Three-index conditions on a few orbitals: CH₂N₂O₂ (SMILES C=N[N+](=O)[O-]) with its C–N1–N2–O1 dihedral at 0°, (8e, 7o)

The model geometry is Cs, with these bond lengths in Å: C–N1 1.25; N1–N2 1.38; N2–O1, N2–O2 1.20; C–H1 1.09; C–H2 1.08. Angles: N2–N1–C 127°, O1–N2–N1 116°, H1–C–N1 124°, H2–C–N1 118°. Dihedrals: O1–N2–N1–C −93°, N2–N1–C–H1 0°, H2–C–N1–N2 180°. From there the two halves turn rigidly about N1–N2, until the dihedral C–N1–N2–O1 is 0°. H is the Coulomb Hamiltonian of 8 electrons in the 7 natural orbitals of a singlet CASSCF/6-31G solution, with 15 inner orbitals kept full. This finite model is defined by its integrals in double precision, and its lower bounds say nothing about the continuum.

Orbitals (main atomic weights):
1: π(N–O); N2 2p 61%, O1 2p 23%
2: σ(N1–N2); N1 2p 44%, N2 2p 35%
3: π(C–N1); N1 2p 55%, C 2p 42%
4: nonbonding; O2 2p 53%, O1 2p 46%
5: π*(N–O); N2 2p 32%, O2 2p 30%, O1 2p 26%
6: π*(C–N1); C 2p 48%, N1 2p 42%
7: σ*(N1–N2); N1 2p 38%, N2 2p 27%, N2 2s 15%

The determinant Φ with occupations |2222000⟩ lies at −297.2773 hartree. E is H's lowest singlet eigenvalue, in millihartree (mEh) from there, and −E will be called the correlation energy. On which orbitals must T1 and T2′ be imposed to mend the DQG lower bound?

Energy bounds are rounded outwards (lower ones down, upper ones up). The gaps and percentages that follow come from the printed numbers.

⟨H⟩ is linear in the one- and two-electron density matrices (the moments), so its minimum under conditions that every state obeys is a lower bound, here certified in interval arithmetic. The minimizing moments are called the optimum. With annihilators a, occupations n = a†a and their total N, ⟨B†B⟩ ≥ 0 for any linear combination B of monomials aa (D), a†a† (Q) or a†a (G). For aaa (T1) or a†aa (T2), the three-electron terms cancel in ⟨B†B + BB†⟩ ≥ 0. T2′ is ⟨B†B + CC†⟩ ≥ 0, where C is of type a†aa and B adds single annihilators to it. The moments are spin-invariant, and obey the sum rules ⟨X(N − 8)⟩ = ⟨XS_z⟩ = 0 for X = 1 or a†a.

Full CI (490 singlet functions) gives a state Ψ with the leading weights |2222000⟩ 0.865, |2220200⟩ 0.069, |2202020⟩ 0.029, |2022002⟩ 0.0089, |2202110⟩ 0.0067, |0222200⟩ 0.0041 and occupations 1.985, 1.973, 1.914, 1.848, 0.171, 0.082, 0.027. Ψ proves E ≤ −132.258 and is numerically exact, so a lower bound's gap to that is its own slack. DQG gives E ≥ −140.89 in 0.6 s, a gap of 8.632 mEh, or 6.5% of the correlation energy.

Restricted to k orbitals, T1 and T2′ are matrices with one row for each operator, or k(2k² − k + 1) spin-adapted rows. The DQG optimum, with (uncertified) occupations 1.980, 1.969, 1.909, 1.844, 0.177, 0.089, 0.032, violates them by over 10⁻⁵ on 6 of the 21 pairs, 30 of the 35 triples and 35 of the 35 quadruples of orbitals. An eigenvalue is the least value of a condition's mean square over B with coefficients of norm 1. Each line below adds the conditions on one of the most violated sets to DQG, or on all sets of a size at once, as separate matrices.
orbitals | rows | lowest eigenvalue | E ≥ | DQG gap closed
{2,6} | 14 | −0.0028 | −140.84 | 0.6%
{3,7} | 14 | −0.0013 | −140.88 | 0.1%
{3,5,6} | 48 | −0.0062 | −140.30 | 6.8%
{2,4,7} | 48 | −0.0060 | −140.36 | 6.1%
{2,5,6} | 48 | −0.0057 | −140.79 | 1.2%
{3,4,5,6} | 116 | −0.0088 | −139.72 | 14%
{1,3,5,6} | 116 | −0.0081 | −139.45 | 17%
{2,3,5,6} | 116 | −0.0078 | −140.13 | 8.8%
{1,4,5,6} | 116 | −0.0077 | −140.43 | 5.3%
all pairs | 294 | – | −140.83 | 0.7%
all triples | 1680 | – | −139.37 | 18%
all quadruples | 4060 | – | −136.35 | 53%

Now grow the best of those quadruples, 1 [π(N–O)], 3 [π(C–N1)], 5 [π*(N–O)] and 6 [π*(C–N1)], by adding each time the orbital that exposes the lowest eigenvalue. The DQG optimum violates T1 on the set. Take B₁ = a₆↑a₅↓a₅↑, B₂ = a₆↓a₆↑a₅↑, B₃ = a₆↑a₃↓a₃↑ and B₄ = a₆↓a₆↑a₃↑ (braces are anticommutators).
rounded mean of | Ψ | DQG
{B₁†, B₁} = n₅↑n₅↓n₆↑ + (1−n₅↑)(1−n₅↓)(1−n₆↑) = 1 − n₅↑ − n₅↓ − n₆↑ + n₅↑n₅↓ + n₅↑n₆↑ + n₅↓n₆↑ | 0.87908 | 0.89820
{B₂†, B₂} = n₅↑n₆↑n₆↓ + (1−n₅↑)(1−n₆↑)(1−n₆↓) | 0.87831 | 0.89720
{B₃†, B₃} = n₃↑n₃↓n₆↑ + (1−n₃↑)(1−n₃↓)(1−n₆↑) | 0.00669 | 0.00617
{B₄†, B₄} = n₃↑n₆↑n₆↓ + (1−n₃↑)(1−n₆↑)(1−n₆↓) | 0.00165 | 0.00125
{B₁†, B₂} = −[n₅↑n₆↑ − (1−n₅↑)(1−n₆↑)]a†₅↓a₆↓ = (1 − n₅↑ − n₆↑)a†₅↓a₆↓ | −0.00066 | 0.00017
{B₁†, B₃} = [n₆↑ + (1−n₆↑)]a†₅↑a†₅↓a₃↓a₃↑ = a†₅↑a†₅↓a₃↓a₃↑ | −0.02680 | −0.04805
{B₁†, B₄} = −[n₆↑ + (1−n₆↑)]a†₅↑a†₅↓a₆↓a₃↑ = −a†₅↑a†₅↓a₆↓a₃↑ | −0.00004 | −0.00084
{B₂†, B₃} = −[n₆↑ + (1−n₆↑)]a†₅↑a†₆↓a₃↓a₃↑ = −a†₅↑a†₆↓a₃↓a₃↑ | 0.05656 | 0.05182
{B₂†, B₄} = [n₆↑n₆↓ − (1−n₆↑)(1−n₆↓)]a†₅↑a₃↑ = −(1 − n₆↑ − n₆↓)a†₅↑a₃↑ | 0.00127 | −0.00911
{B₃†, B₄} = −[n₃↑n₆↑ − (1−n₃↑)(1−n₆↑)]a†₃↓a₆↓ = (1 − n₃↑ − n₆↑)a†₃↓a₆↓ | 0.00044 | 0.00100
For B = B₁ − B₂ + 14B₃ − 12B₄, the last column gives ⟨B†B + BB†⟩ = 0.89820 + 0.89720 + 196×0.00617 + 144×0.00125 − 2×0.00017 − 28×0.04805 + 24×0.00084 − 28×0.05182 − 24×0.00911 − 336×0.00100 = −0.14646, against 0.85707 in Ψ.
The DQG optimum violates T2′ on the set. For B = a†₅↓a₆↑a₃↑, {B†, B} = n₃↑(1−n₅↓)n₆↑ + (1−n₃↑)n₅↓(1−n₆↑) = n₅↓ − n₃↑n₅↓ + n₃↑n₆↑ − n₅↓n₆↑ has the mean 0.002 in Ψ, but −0.003 in that optimum. With 116 rows on {1,3,5,6} (0.6 s), E ≥ −139.45: 17% of the DQG gap is closed.

Adding orbital 2, 4 or 7 would expose an eigenvalue of −0.0044, −0.0089 or −0.0045, so 4 [nonbonding] is next. The previous optimum violates T1 on the enlarged set. Take B₁ = a₅↓a₄↑a₃↑, B₂ = a₆↓a₄↑a₃↑ and B₃ = a₆↓a₆↑a₃↑.
rounded mean of | Ψ | optimum
{B₁†, B₁} = n₃↑n₄↑n₅↓ + (1−n₃↑)(1−n₄↑)(1−n₅↓) = 1 − n₃↑ − n₄↑ − n₅↓ + n₃↑n₄↑ + n₃↑n₅↓ + n₄↑n₅↓ | 0.0063 | 0.0051
{B₂†, B₂} = n₃↑n₄↑n₆↓ + (1−n₃↑)(1−n₄↑)(1−n₆↓) | 0.0027 | 0.0031
{B₃†, B₃} = n₃↑n₆↑n₆↓ + (1−n₃↑)(1−n₆↑)(1−n₆↓) | 0.0016 | 0.0012
{B₁†, B₂} = [n₃↑n₄↑ − (1−n₃↑)(1−n₄↑)]a†₅↓a₆↓ = −(1 − n₃↑ − n₄↑)a†₅↓a₆↓ | −0.0025 | −0.0019
{B₁†, B₃} = [n₃↑ + (1−n₃↑)]a†₄↑a†₅↓a₆↓a₆↑ = a†₄↑a†₅↓a₆↓a₆↑ | −0.0001 | −0.0023
{B₂†, B₃} = [n₃↑n₆↓ − (1−n₃↑)(1−n₆↓)]a†₄↑a₆↑ = −(1 − n₃↑ − n₆↓)a†₄↑a₆↑ | 0.0000 | −0.0010
For B = B₁ + B₂ + 2B₃, the last column gives ⟨B†B + BB†⟩ = 0.0051 + 0.0031 + 4×0.0012 − 2×0.0019 − 4×0.0023 − 4×0.0010 = −0.0040, against 0.0100 in Ψ.
The previous optimum violates T2′ on the enlarged set. Take B₁ = a†₃↓a₆↑a₄↑, B₂ = a†₄↓a₅↑a₄↑ and B₃ = a†₄↓a₆↑a₄↑.
rounded mean of | Ψ | optimum
{B₁†, B₁} = (1−n₃↓)n₄↑n₆↑ + n₃↓(1−n₄↑)(1−n₆↑) = n₃↓ − n₃↓n₄↑ − n₃↓n₆↑ + n₄↑n₆↑ | 0.1046 | 0.1003
{B₂†, B₂} = n₄↑(1−n₄↓)n₅↑ + (1−n₄↑)n₄↓(1−n₅↑) | 0.0005 | 0.0012
{B₃†, B₃} = n₄↑(1−n₄↓)n₆↑ + (1−n₄↑)n₄↓(1−n₆↑) | 0.0005 | 0.0003
{B₁†, B₂} = −[n₄↑ + (1−n₄↑)]a†₄↓a†₆↑a₅↑a₃↓ = −a†₄↓a†₆↑a₅↑a₃↓ | −0.0042 | −0.0119
{B₁†, B₃} = −[n₄↑n₆↑ − (1−n₄↑)(1−n₆↑)]a†₄↓a₃↓ = (1 − n₄↑ − n₆↑)a†₄↓a₃↓ | −0.0049 | −0.0054
{B₂†, B₃} = [n₄↑(1−n₄↓) − (1−n₄↑)n₄↓]a†₅↑a₆↑ = (n₄↑ − n₄↓)a†₅↑a₆↑ | 0.0000 | −0.0006
For B = B₁ + 4B₂ + 4B₃, the last column gives ⟨B†B + BB†⟩ = 0.1003 + 16×0.0012 + 16×0.0003 − 8×0.0119 − 8×0.0054 − 32×0.0006 = −0.0333, against 0.0478 in Ψ. With 230 rows on {1,3,4,5,6} (1.0 s), E ≥ −138.10: 32% of the DQG gap is closed.

Adding orbital 2 or 7 would expose an eigenvalue of −0.0054 or −0.0050, so 2 [σ(N1–N2)] is next. The previous optimum violates T1 on the enlarged set. Take B₁ = a₄↑a₁↓a₁↑, B₂ = a₄↑a₂↓a₂↑, B₃ = a₄↑a₃↓a₃↑ and B₄ = a₅↓a₅↑a₄↑.
rounded mean of | Ψ | optimum
{B₁†, B₁} = n₁↑n₁↓n₄↑ + (1−n₁↑)(1−n₁↓)(1−n₄↑) = 1 − n₁↑ − n₁↓ − n₄↑ + n₁↑n₁↓ + n₁↑n₄↑ + n₁↓n₄↑ | 0.91431 | 0.91265
{B₂†, B₂} = n₂↑n₂↓n₄↑ + (1−n₂↑)(1−n₂↓)(1−n₄↑) | 0.90958 | 0.90713
{B₃†, B₃} = n₃↑n₃↓n₄↑ + (1−n₃↑)(1−n₃↓)(1−n₄↑) | 0.88483 | 0.88462
{B₄†, B₄} = n₄↑n₅↑n₅↓ + (1−n₄↑)(1−n₅↑)(1−n₅↓) | 0.00582 | 0.00685
{B₁†, B₂} = [n₄↑ + (1−n₄↑)]a†₁↑a†₁↓a₂↓a₂↑ = a†₁↑a†₁↓a₂↓a₂↑ | 0.00150 | 0.00448
{B₁†, B₃} = [n₄↑ + (1−n₄↑)]a†₁↑a†₁↓a₃↓a₃↑ = a†₁↑a†₁↓a₃↓a₃↑ | 0.00098 | 0.00090
{B₁†, B₄} = [n₄↑ + (1−n₄↑)]a†₁↑a†₁↓a₅↓a₅↑ = a†₁↑a†₁↓a₅↓a₅↑ | −0.06309 | −0.06899
{B₂†, B₃} = [n₄↑ + (1−n₄↑)]a†₂↑a†₂↓a₃↓a₃↑ = a†₂↑a†₂↓a₃↓a₃↑ | 0.00181 | 0.00369
{B₂†, B₄} = [n₄↑ + (1−n₄↑)]a†₂↑a†₂↓a₅↓a₅↑ = a†₂↑a†₂↓a₅↓a₅↑ | −0.00773 | −0.03400
{B₃†, B₄} = [n₄↑ + (1−n₄↑)]a†₃↑a†₃↓a₅↓a₅↑ = a†₃↑a†₃↓a₅↓a₅↑ | −0.02680 | −0.02575
For B = 2B₁ + B₂ + B₃ + 25B₄, the last column gives ⟨B†B + BB†⟩ = 4×0.91265 + 0.90713 + 0.88462 + 625×0.00685 + 4×0.00448 + 4×0.00090 − 100×0.06899 + 2×0.00369 − 50×0.03400 − 50×0.02575 = −0.13400, against 1.06719 in Ψ.
The previous optimum violates T2′ on the enlarged set. Take B₁ = a†₂↓a₅↑a₃↑ and B₂ = a†₂↓a₆↑a₃↑.
rounded mean of | Ψ | optimum
{B₁†, B₁} = (1−n₂↓)n₃↑n₅↑ + n₂↓(1−n₃↑)(1−n₅↑) = n₂↓ − n₂↓n₃↑ − n₂↓n₅↑ + n₃↑n₅↑ | 0.0347 | 0.0324
{B₂†, B₂} = (1−n₂↓)n₃↑n₆↑ + n₂↓(1−n₃↑)(1−n₆↑) | 0.0051 | 0.0030
{B₁†, B₂} = [(1−n₂↓)n₃↑ − n₂↓(1−n₃↑)]a†₅↑a₆↑ = −(n₂↓ − n₃↑)a†₅↑a₆↑ | −0.0119 | −0.0109
In the last column the cross term's size exceeds the Cauchy–Schwarz limit √(0.0324×0.0030) = 0.0099. For B = B₁ + 3B₂, ⟨B†B + BB†⟩ = 0.0324 + 9×0.0030 − 6×0.0109 = −0.0060, against 0.0092 in Ψ. With 402 rows on {1,2,3,4,5,6} (2.3 s), E ≥ −137.18: 43% of the DQG gap is closed.

Orbital 7 [σ*(N1–N2)] comes last. With 644 rows on {1,2,3,4,5,6,7} (6.4 s), E ≥ −132.545: 97% of the DQG gap is closed, and 0.287 mEh (0.22% of the correlation energy) is left.

Leaving one orbital out loses part of the full gain, from DQG to T1 and T2′ on all orbitals:
orbital | occupation in Ψ | E ≥ | share of the full gain lost
1 [π(N–O)] | 1.985 | −137.07 | 54%
2 [σ(N1–N2)] | 1.973 | −137.33 | 57%
3 [π(C–N1)] | 1.914 | −137.63 | 61%
4 [nonbonding] | 1.848 | −135.08 | 30%
5 [π*(N–O)] | 0.171 | −137.64 | 61%
6 [π*(C–N1)] | 0.082 | −137.66 | 61%
7 [σ*(N1–N2)] | 0.027 | −137.18 | 56%